A Delsarte–Yudin test of 4 mutually unbiased bases in dimension 16 as a ground state of 1/r² on ℂP¹⁵

N = 64 pure states of a system with 16 levels act as classical particles. Unit vectors x and y have the distance r = √(1 − |⟨x,y⟩|²). The energy E sums 1/r² over all 2016 pairs, and E₀ is its minimum. The candidate is 4 of the 17 mutually unbiased bases that are known to exist here.

Bounds are rounded outwards (lower ones down, upper ones up). Unlike other decimals, differences from a bound (also as percentages) use its printed value.

A vector is orthogonal to the 15 others of its basis, and has squared overlap 1/16 with the 48 in other bases.

With t = |⟨x,y⟩|², a pair has f(t) = 1/(1 − t). The zonal polynomials of ℂP¹⁵ are P₁ = (16t − 1)/15, P₂ = (153t² − 34t + 1)/120, P₃ = (1140t³ − 513t² + 54t − 1)/680, … Decimals are calculated from unrounded values, and then rounded.
t | partners n | f | P₁ | P₂ | P₃
0 | 15 | 1 | −1/15 | 1/120 | −1/680
1/16 | 48 | 16/15 | 0 | −9/2048 | 133/139264
So E/N = ½ Σ n f = 331/10. The candidate's structure factors S_k = 1 + Σ n P_k are S₁ = 0, S₂ = 117/128, S₃ = 8911/8704, so it's a 1-design. Any configuration's S_k are sums of squares, and for h = Σ c_k P_k,
2E/N = 64c₀ − h(1) + Σ n (f − h) + Σ_(k≥1) c_k S_k.
A bound needs h ≤ f and c₁, c₂, … ≥ 0.

Interpolating f at its own 0, 1/16, 1/16 gives Newton coefficients 1, 16/15, 256/225, and h = 91/85 + (158/135) P₁ + (2048/2295) P₂. It proves E₀/N ≥ 32.6921, and misses the candidate by (c₂S₂)/2 ≈ 0.408.

With S₁ = 0 the 63 partners have the mean t = 1/21, so Jensen's inequality suggests a tangent there. At t = 1/21, f = 21/20 and f′ = 441/400, so the tangent is h = 273/256 + (1323/1280) P₁. The slack f − h = (441/400)(t − 1/21)²/(1 − t) is nonnegative on [0, 1). Hence E₀/N ≥ (64c₀ − h(1))/2 = (64 × 273/256 − 21/10)/2, and
33.0750 ≤ E₀/N ≤ 33.1000.

These bounds differ by 0.0250, which is 3.8% of the 0.650 saved over random positions. Of the slack, 75.0% comes from t = 0 and 25.0% from t = 1/16. The candidate is not a ground state: numerical descent reaches a verified E/N ≤ 33.0757, which is below the candidate's E/N by 0.0243, or 97% of the gap. So 33.0750 ≤ E₀/N ≤ 33.0757.